Extended Bose–Hubbard model on the chain with third neighbours at fixed chemical potential: moment bootstrap

Each site of the infinite chain with third neighbours (short bonds join i to i + 1, and long bonds i to i + 3) holds any number of bosons, n = b†b. A site has 2 short bonds and 2 long bonds.
H = −Σ_short (b_i†b_j + h.c.) − ¼ Σ_long (b_i†b_j + h.c.) + Σ_short n_i n_j + ¼ Σ_long n_i n_j + 4 Σ n_i(n_i − 1) − 3 Σ n_i.
Bound e, the lowest energy per site over all particle numbers.

Bounds and proved ranges are rounded outwards (lower ends down, upper ends up). Gaps come from the rounded bounds.

For a first lower bound, dropping (b_i − b_j)†(b_i − b_j) ≥ 0 and n_i n_j ≥ 0 from every bond leaves 4n(n − 1) − (11/2)n on each site. For n = 0, 1, 2, … this convex function starts 0, −11/2, −3, 15/2, so e ≥ −11/2.

Trial states give the upper bounds −2.390 from a mean-field product with ⟨n⟩ = 0.80 and |⟨b⟩| = 0.72; −2.524 from a product of clusters of 4 sites; −2.564, −2.603, −2.611 and −2.612 from matrix-product states of bond dimension 2, 4, 8 and 12.

The bootstrap works with the moments of a large periodic lattice's ground state, which stays a ground state when averaged over the space group, complex conjugation and the global phase. Let 1 be a neighbour of site 0 across a short bond and 2 be a neighbour across a long bond, and average over the choices. Then
e = −3⟨n⟩ + 4⟨b†²b²⟩ − 2⟨b₀†b₁⟩ − ½⟨b₀†b₂⟩ + ⟨n₀n₁⟩ + ¼⟨n₀n₂⟩.
Minimizing this under constraints that the ground state obeys gives a lower bound. For any operators O, the matrix ⟨O†O′⟩ is positive (positivity), and ⟨[H, O]⟩ = 0 (stationarity). As no O can lower the energy, the matrix G(O, O′) = ½⟨O†[H, O′] + O′†[H, O]⟩ is positive too (stability). For example,
G(b, b) = 3⟨n⟩ − 8⟨b†²b²⟩ + 2⟨b₀†b₁⟩ + ½⟨b₀†b₂⟩ − 2⟨n₀n₁⟩ − ½⟨n₀n₂⟩
G(b†, b†) = −3 + (31/2)⟨n⟩ + 8⟨b†²b²⟩ − 2⟨b₀†b₁⟩ − ½⟨b₀†b₂⟩ + 2⟨n₀n₁⟩ + ½⟨n₀n₂⟩
G(n, n) = 2⟨b₀†b₁⟩ + ½⟨b₀†b₂⟩
G(b², b²) = −2⟨b†²b²⟩ − 16⟨b†³b³⟩ + 4⟨b₀†²b₀b₁⟩ + ⟨b₀†²b₀b₂⟩ − 4⟨b₀†²b₁†b₀²b₁⟩ − ⟨b₀†²b₂†b₀²b₂⟩
G(b†b², b†b²) = −5⟨b†²b²⟩ − 21⟨b†³b³⟩ − 8⟨b†⁴b⁴⟩ + 4⟨b₀†²b₀b₁⟩ + ⟨b₀†²b₀b₂⟩ − 2⟨b₀†²b₁†b₀²b₁⟩ − ½⟨b₀†²b₂†b₀²b₂⟩ + 2⟨b₀†³b₀²b₁⟩ + ½⟨b₀†³b₀²b₂⟩ − 2⟨b₀†³b₁†b₀³b₁⟩ − ½⟨b₀†³b₂†b₀³b₂⟩
G(b†², b†²) = 4 + 114⟨n⟩ + 98⟨b†²b²⟩ + 16⟨b†³b³⟩ − 8⟨b₀†b₁⟩ − 2⟨b₀†b₂⟩ + 16⟨n₀n₁⟩ + 4⟨n₀n₂⟩ − 4⟨b₀†²b₀b₁⟩ − ⟨b₀†²b₀b₂⟩ + 4⟨b₀†²b₁†b₀²b₁⟩ + ⟨b₀†²b₂†b₀²b₂⟩
G(b, b†b²) = −5⟨b†²b²⟩ − 8⟨b†³b³⟩ + 2⟨b₀†²b₀b₁⟩ + ½⟨b₀†²b₀b₂⟩ − 2⟨b₀†²b₁†b₀²b₁⟩ − ½⟨b₀†²b₂†b₀²b₂⟩

The first rung is positivity for the operators 1, b₀², b₀³, and b, b† and n on site 0 and its 4 neighbours. Later rungs add stationarity and stability, which grow with the moments in use, and these groups of operators with their adjoints (not counting any that the first rung has):
hops (8 operators): b_i†b_j, n_j on bonds at site 0
far (48 operators): b within five steps
two-step (24 operators): b_i†b_k for two-step paths that contain site 0
cubics (42 operators): b_i, n_i b_i, n_i b_j, b_i†b_j² on the hops' bonds
pairs (17 operators): b_i², b_i b_j there
quartics (25 operators): b_i†²b_i², b_i†²b_i b_j, n_i n_j there
integers: ⟨O†(n₀ − m)(n₀ − m − 1)O′⟩ is positive, for m = 0…3 and O of degree 2 or less
Each dual certificate is checked in interval arithmetic. Its residual is controlled by a priori bounds ⟨b†ᵏbᵏ⟩ ≤ 1.7, 1.2, 0.57, 0.41, … for k = 1, 2, …, which follow from G(bᵏ, bᵏ) ≥ 0.

Each row keeps the earlier constraints. Where there was a choice, the first column shows the gap that each candidate would leave, and the best was taken. Gaps to −2.612 are relative to the size of the best trial state's hopping energy, which is 1.45.
gap if added | added | moments | largest matrix | e ≥ | gap | seconds (other candidates excluded)
– | first rung | 13 | 6 | −4.251 | 113% | 0.02
– | stationarity and stability | 37 | 6 | −4.251 | 113% | 0.02
hops 29%, far 113%, two-step 69%, cubics 25%, pairs 113%, quartics 113%, integers 113% | cubics | 129 | 26 | −2.970 | 25% | 0.07
hops 18%, far 21%, two-step 21%, pairs 20%, quartics 20%, integers 25% | hops | 222 | 26 | −2.875 | 18% | 0.1
far 16%, two-step 15%, pairs 16%, quartics 14%, integers 15% | quartics | 1154 | 39 | −2.821 | 14% | 2
far 11%, two-step 8.9%, pairs 13%, integers 12% | two-step | 1177 | 63 | −2.741 | 8.9% | 3
far 7.4%, pairs 7.7%, integers 7.2% | integers | 1201 | 63 | −2.716 | 7.2% | 2
far 5.6%, pairs 7.1% | far | 2604 | 63 | −2.693 | 5.6% | 20
– | pairs | 2604 | 63 | −2.692 | 5.5% | 22
The last rung has 186 stationarity equations. Its gap is 15% without stability, 9.0% without quartics, 8.6% without hops, 7.6% without two-step, 7.6% without cubics, 7.1% without far, 6.1% without integers, 5.7% without stationarity and 5.6% without pairs.

Some optimal moments of the first and last rungs follow. They are uncertified, and quantities at an optimum use their unrounded values. Extremizing a moment on the last rung, with the energy held below the best trial state's, proves a range for it. A dash marks a first-rung moment that isn't in e, or a range that wasn't calculated.
moment | first rung | last rung | proved range
⟨n⟩ | 1.00 | 0.83 | 0.71 to 0.94
⟨b†²b²⟩ | 0.00 | 0.13 | 0.07 to 0.20
⟨b₀†b₁⟩ | 1.00 | 0.62 | 0.52 to 0.68
⟨b₀†b₂⟩ | 1.000 | 0.493 | –
⟨n₀n₁⟩ | 1.000 | 0.593 | –
⟨b†³b³⟩ | – | 0.007 | –
At the last optimum, G(b, b†b²)² ≤ G(b, b) G(b†b², b†b²) reads 0.247² ≤ 1.42 × 0.301. The density is strictly between 0 and 1, which excludes a Mott insulator of integer filling. In all, −2.692 ≤ e ≤ −2.612. Fitted to the last rung's moments, the operator A ≈ b₀ + 2.47n₀b₀ − 0.74 Σ_short b_j − 0.2 Σ_long b_j − 0.02n₀ Σ_short b_j + 0.0029n₀ Σ_long b_j − 0.061 Σ_short n_j b_j + 0.0017 Σ_long n_j b_j has ⟨A†A⟩ = 0.0076 before rounding, against 0.83 for its first term alone, so its square is a nearly tight constraint.

With stationarity, stability, cubics, hops and quartics added, at other chemical potentials:
coefficient of Σ n | e ≥ | trial state's e | ⟨n⟩
1 | −0.371 | −0.288 | 0.20 to 0.49
−1 | −1.35 | −1.20 | 0.44 to 0.77
−5 | −4.66 | −4.45 | 0.84 to 1.16
−7 | −6.82 | −6.58 | 1.00 to 1.36